Magnetization curves of an Ising model on the hyperoctagon lattice, with J₁, J₂ and J₃

The infinite hyperoctagon lattice has sites (1,0,−1), (0,0,0), (−1,1,0), (0,−1,1), repeated with periods (2,2,2), (2,−2,2) and (−2,2,2), with metric R² = x² + y² + z². Each site has a spin σ = ±1, and H = Σ J σᵢσⱼ, counting each pair once, with couplings labelled by symmetry class.

class | R² | example | pairs per site
1 | 2 | (0,0,0) to (−1,1,0) | 3/2
2 | 6 | (2,1,−1) to (0,0,0) | 3
3 | 10 | (0,0,0) to (3,1,0) | 3

Bound the least energy per site E₀ at each magnetization M from 0 to 1, for (J₁, J₂, J₃) = (4, 1, 1) and (3, 3, 1).

With spatial averages M = ⟨σ⟩ and C = ⟨σᵢσⱼ⟩, the energy per site is E = (3/2)J₁C₁ + 3J₂C₂ + 3J₃C₃. An inequality that holds in every state of a small cluster can be averaged over all the cluster's symmetry images. That makes it a linear constraint on these moments in any configuration, periodic or not. Below, a, b, c, … are the values on a cluster's sites, in order, and brackets give the classes of their pairs. Coexisting domains of two structures attain the chord between their points (M, E). Kanamori's method proves a chord to be E₀ by writing E minus the chord as a sum of nonnegative terms.

For (4, 1, 1), E = 6C₁ + 3C₂ + 3C₃. A search of periodic cells suggests these structures, with moments (M, C₁, C₂, C₃):
I: σ = −1 only where 2x + y ≡ 0, 1 mod 4 (8-site cell); (0, −1, 1, −1); E = −6
II: σ = −1 only where x − z ≡ 0 mod 4 (4-site cell); (1/2, 0, 0, 0); E = 0
III: σ = +1 everywhere; (1, 1, 1, 1); E = 12

On the pair a (0,0,0), b (3,1,0) [in class 3], L₁ = ⟨(1−a)(1−b)⟩ = 1 − 2M + C₃ ≥ 0.
On (0,0,0), (−1,1,0) [in class 1], L₂ = ⟨(1−a)(1−b)⟩ = 1 − 2M + C₁ ≥ 0.
On the tetrahedron a (1,0,−1), b (2,1,−1), c (0,0,0), d (−1,1,0) [ab, ac, cd in class 1; ad, bc in 2; bd in 3], ⟨(a+b+c+d−1)²⟩ = 5 − 8M + 6C₁ + 4C₂ + 2C₃ ≥ 1, as the sum is odd, so L₃ = 2 − 4M + 3C₁ + 2C₂ + C₃ ≥ 0.
Chord I–II is exact, as E − (12M − 6) = (3/2)L₁ + (3/2)L₂ + (3/2)L₃ ≥ 0.
On (2,1,−1), (0,0,0) [in class 2], L₄ = ⟨(1−a)(1−b)⟩ = 1 − 2M + C₂ ≥ 0.
Chord II–III is exact, as E − (24M − 12) = 3L₁ + 6L₂ + 3L₄ ≥ 0.

So in a field, with energy E − hM, M = 0 for 0 < h < 12, M = 1/2 for 12 < h < 24 and M = 1 for h > 24. A linear program at fixed M also bounds E₀, starting from the range that the one-site moment leaves each term alone (Fréchet's inequalities). The table gives its bound at the M of I and II as larger clusters are admitted, and the worst gap there, relative to the 6 by which I beats a random arrangement with the same M, which has E = 0.

M | 0 | 1/2 | gap
each term alone (Fréchet) | −12 | 0 | 100%
plus L on ≤ 4 sites | −6 | 0 | 0

For (3, 3, 1), E = (9/2)C₁ + 9C₂ + 3C₃. The candidates are:
IV: σ = −1 only where y ≡ 1 mod 2 (4-site cell); (0, −1/3, −1/3, −1/3); E = −11/2
V: σ = −1 only at (1,0,−5), (0,0,0), (4,0,0), (0,3,1), (0,3,5), (1,0,7), with periods (2,2,2), (2,−2,2), (8,0,−8) (16-site cell); (1/4, 0, −1/3, −1/3); E = −4
VI: σ = −1 only where 3x + 2z ≡ 0, 1, 3, 10 mod 12 (24-site cell); (1/3, 1/9, −1/3, −1/9); E = −17/6
II: M = 1/2, E = 0
III: M = 1, E = 33/2

On (1,0,−1), (−1,1,0), (0,−1,1) [all pairs in class 2], (a+b+c)² ≥ 1 gives L₅ = 1 + 3C₂ ≥ 0.
On a (1,0,−1), b (−2,1,−1), c (0,0,0), d (−1,1,0), e (0,−1,1), f (−1,2,1), g (1,−1,2), k (−2,2,2), add these lines, whose means follow the arrows:
  −(a + b + c + d + e + f + g + k) → −8M
  ac + bd + ce + df + eg + fk → 6C₁
  ad + ae + bc + bf + cf + cg + de + dk → 8C₂
  ab + ag + bk + ef → 4C₃
Over 2⁸ states the least sum is −6, so L₆ = 3 − 4M + 3C₁ + 4C₂ + 2C₃ ≥ 0.
Chord IV–V is exact, as E − (6M − 11/2) = L₅ + (3/2)L₆ ≥ 0.
Chord V–VI is not proved: E − (14M − 49/6) = (3/2)L₁ + (3/2)L₃ + (5/2)L₄ + (7/6)L₅ ≥ 0 falls 2/3 short, at moments (1/3, 1/9, −1/3, −1/3) for which no structure was found.
Chord VI–II is not proved: E − (17M − 55/6) = (3/2)L₁ + (3/2)L₃ + 4L₄ + (2/3)L₅ ≥ 0 falls 2/3 short, at moments (1/3, 1/9, −1/3, −1/3) for which no structure was found.
Chord II–III is exact, as E − (33M − 33/2) = 3L₁ + (9/2)L₂ + 9L₄ ≥ 0.
So M = 0 for 0 < h < 6 and M = 1 for h > 33. This leaves out the structures next to an unproved chord. At M = 0 the linear program's bound, with Fréchet's inequalities always kept, drops from −11/2 to −15/2 without L₅ and −13/2 without L₆. No other single L matters there.

The searches whose results were kept took 0.2 s, with candidate clusters and inequalities already listed.